A screened interlayer exciton

For layers 3 apart with screening length r₀ = 10, the attraction is modelled as v = ∫₀^∞ e^(−t) dt/√(r² + 9 + 100t²). In excitonic units the relative motion in the continuum plane has H = −½∇² + V, with V = −v. Enclose E, the lowest level with angular momentum m = 2.

Bounds are rounded outwards (lower ones down, upper ones up), and coefficients so as to lower each tangent and raise the parabola. Gaps and percentages come from the printed numbers.

On radial functions, with measure r dr, H = −½(d²/dr² + (1/r)d/dr) + 2/r² + V. Near 0, v ≈ 0.1565, and far out v ≈ 1/r − 104.5/r³. Since V ≥ −1/r, the Coulomb level with no nodes, n = 5/2, gives E ≥ −1²/(2·2.5²) = −2/25. V is convex in 1/r, so it lies above its tangent at r = 12, −0.01881 − 0.5492/r. Hence E ≥ −0.01881 − 0.5492²/(2·2.5²) ≥ −0.04294. V is concave in r², so it lies below the parabola −0.0756 + 0.0000926r² that touches at r = 15. Its frequency is ω = √0.0001852, so E ≤ −0.0756 + 3ω ≤ −0.0347.

The positive function ψ = r² (r + 4.7)^(1.269) exp(−0.281r) has
  Hψ/ψ = V − 0.0394805 + 0.0275/r + 1.031589/(r + 4.7) − 0.1706805/(r + 4.7)².
Interval arithmetic shows that this exceeds −0.0408 everywhere, so by Barta's theorem E does too.
Some values, each from the unrounded v:
r | r·v | V | tangent | parabola | Hψ/ψ
0.4 | 0.0623 | −0.156 | −1.39 | −0.0756 | 0.0692
1 | 0.152 | −0.152 | −0.568 | −0.0755 | 0.0114
4 | 0.474 | −0.118 | −0.156 | −0.0741 | −0.0347
7 | 0.637 | −0.0910 | −0.0973 | −0.0711 | −0.0397
10 | 0.732 | −0.0732 | −0.0737 | −0.0663 | −0.0405
20 | 0.873 | −0.0437 | −0.0463 | −0.0386 | −0.0403
40 | 0.952 | −0.0238 | −0.0325 | 0.0726 | −0.0396
70 | 0.981 | −0.0140 | −0.0267 | 0.378 | −0.0393

Temple's E ≥ ⟨H⟩ − variance/(ρ − ⟨H⟩) needs a floor ρ under all but one level of m = 2. The tangent at r = 18, with n = 7/2, gives −0.00958 − 0.6833²/(2·3.5²) ≥ −0.02864. That is used as ρ. The trial φ = r² (1 + 0.26r)exp(−0.26r) has Hφ = r² (0.2028 − 0.008788r)exp(−0.26r) + Vφ, so ⟨H⟩ ≈ 0.02028 − 0.06050 = −0.04022, the first term being kinetic, with variance 1.12e-6. Subtracting 1.12e-6/0.0116 gives E ≥ −0.04032.

Lehmann's and Ritz's bounds from r² (1 + αr)exp(−αr), with a geometric sequence of α chosen afresh in each row. The moments (uncertified) are Ritz's, and the variance is that of the mixture with the highest Temple bound. Gaps are relative to the binding at the best upper bound.
functions | first α | ratio | ⟨r⟩ | ⟨v⟩ | variance | lower | upper | gap/binding | seconds, given the α
1 | 0.26 | – | 14.5 | 0.0605 | 1.1e-6 | −0.040319 | −0.040222 | 0.0024 | 0.004
2 | 0.28 | 1.3 | 14.0 | 0.0618 | 2.8e-8 | −0.0402659 | −0.0402635 | 6.0e-5 | 0.006
3 | 0.28 | 1.3 | 14.0 | 0.0618 | 1.2e-8 | −0.04026437 | −0.04026361 | 1.9e-5 | 0.006
5 | 0.2 | 1.2 | 14.0 | 0.0618 | 6.3e-9 | −0.04026415 | −0.04026365 | 1.2e-5 | 0.007
8 | 0.2 | 1.2 | 14.0 | 0.0618 | 4.8e-12 | −0.04026368419 | −0.04026368380 | 9.7e-9 | 0.01

So −0.04026368419 ≤ E ≤ −0.04026368380. Half of the variance comes from r < 11 with one function, and from r < 2.1 with 8. Relative to the binding energy, the earlier lower bounds fall short of the best upper one by 98.7% (Coulomb), 6.6% (tangent) and 1.3% (Barta).

Varying r₀:
r₀ | tangent | parabola | lower | upper
3.5 | −0.0585 | −0.0451 | −0.054592 | −0.054591
7 | −0.0489 | −0.0388 | −0.045643 | −0.045642
10 | −0.04294 | −0.0347 | −0.040264 | −0.040263
14 | −0.0373 | −0.0307 | −0.035075 | −0.035074
28 | −0.02649 | −0.02241 | −0.025019 | −0.025018